A particle in a polyiamond of 16 triangles

▲A ▼B ▲C ▼D ·· ··
▼E ▲F ▼G ▲H ▼I ▲J
▲K ▼L ▲M ▼N ▲O ▼P

These equilateral triangles of side 1 are joined along their common edges. Bound the lowest eigenvalue λ₁ of the continuum −∇² with hard walls. Which corners limit the accuracy?

Bounds are rounded outwards (lower ones down, upper ones up), and the tabulated levels μ are rounded down. Gaps come from the printed bounds.

The area is 4√3, so Faber–Krahn gives λ₁ ≥ 2.622. Along the three lattice directions, chord lengths ℓ are at most (3, 3, 3) in F, G and L; (3, 3, 2) in C, E, H, M, N and O; (3, 2, 2) in A, B, I, J and P. Each chord costs at least π²/ℓ², |∇ψ|² is 2/3 of the three squared derivatives' sum, and no triangle, listed or not, has a smaller Σ1/ℓ² than the first, so λ₁ ≥ (2π²/3)(1/9 + 1/9 + 1/9) ≥ 2.193.

Crouzeix–Raviart functions are linear on each triangle and match only at edge midpoints. Their lowest level μ obeys μu = 16u − 4s, where s sums u over the other edges of an edge's two triangles. By Collatz–Wielandt, the largest s/u for any positive u on the 18 inner edges bounds μ from below:

edge | u | s | s/u ≤
AB | 20 | 23 + 42 = 65 | 3.250
AE | 23 | 20 + 55 = 75 | 3.261
BC | 42 | 20 + 37 + 79 = 136 | 3.239
CD | 37 | 42 + 79 = 121 | 3.271
CG | 79 | 42 + 37 + 89 + 90 = 258 | 3.266
EF | 55 | 23 + 89 + 69 = 181 | 3.291
FG | 89 | 79 + 55 + 69 + 90 = 293 | 3.293
FL | 69 | 55 + 89 + 36 + 47 = 227 | 3.290
GH | 90 | 79 + 89 + 56 + 72 = 296 | 3.289
HI | 56 | 90 + 72 + 21 = 183 | 3.268
HN | 72 | 90 + 56 + 49 + 42 = 237 | 3.292
IJ | 21 | 56 + 12 = 68 | 3.239
JP | 12 | 21 + 17 = 38 | 3.167
KL | 36 | 69 + 47 = 116 | 3.223
LM | 47 | 69 + 36 + 49 = 154 | 3.277
MN | 49 | 72 + 47 + 42 = 161 | 3.286
NO | 42 | 72 + 49 + 17 = 138 | 3.286
OP | 17 | 12 + 42 = 54 | 3.177

So μ ≥ 16 − 4×293/89 = 252/89, from FG. Liu's bound 1/λ₁ ≤ 1/μ + (0.1893h)² allows for what such functions miss on triangles of side h. With h = 1 it gives λ₁ ≥ 2.570. From above, take a continuous piecewise linear ψ with these values on the lattice with h = 1/2, where dots lie on the wall:

     ·   ·   ·   ·   ·
   ·   6   8   5   ·
 ·   7  14  14   ·   ·   ·
   ·  12  20  18  12   6   ·
     ·  15  20  18  12   5   ·
   ·   5  11  13  10   6   ·
 ·   ·   ·   ·   ·   ·   ·

With Σψ² = 3183 and Σψψ′ = 7460 over neighbouring pairs, λ₁ ≤ 32(9549 − 7460)/(9549 + 7460) ≤ 3.931. On finer meshes, the same two methods give:

h | edges | μ | lower | upper | gap/upper | time
1/2 | 84 | 3.266 | 3.173 | 3.922 | 19% | 6 ms
1/4 | 360 | 3.415 | 3.389 | 3.644 | 7.0% | 10 ms
1/8 | 1488 | 3.473 | 3.466 | 3.559 | 2.6% | 30 ms
1/16 | 6048 | 3.496 | 3.494 | 3.530 | 1.0% | 0.2 s (also bounding λ₂ to λ₅)

The finest mesh also proves λ₂ ≥ ρ = 6.38. For a normalized trial state u of energy Λ < ρ and a field σ with div σ = −Λu, let η² = ∫|σ − ∇u|². Lehmann–Goerisch gives 1/λ₁ ≤ 1/Λ + ρη²/(Λ²(ρ − Λ)).

degree | triangles | η² | lower | upper Λ | gap/upper | time
2 | 64 | 0.060 | 3.42 | 3.56 | 3.9% | 9 ms
4 | 64 | 0.015 | 3.487 | 3.521 | 0.97% | 10 ms
2 | 120, graded | 0.0098 | 3.498 | 3.5205 | 0.64% | 10 ms
4 | 176, graded | 7.2×10⁻⁵ | 3.51149 | 3.51166 | 0.0048% | 30 ms

At a corner of angle θ, ψ grows as r to the power 180°/θ. With degree 4 and no grading, the small triangles that touch singular corners hold these shares of η²:

corner shared by | angle | exponent | share
CDGHI | 300° | 3/5 | 90.1%
EFKL | 240° | 3/4 | 9.3%
the other five together | – | – | 0.2%

The rest of the mesh holds 0.4%.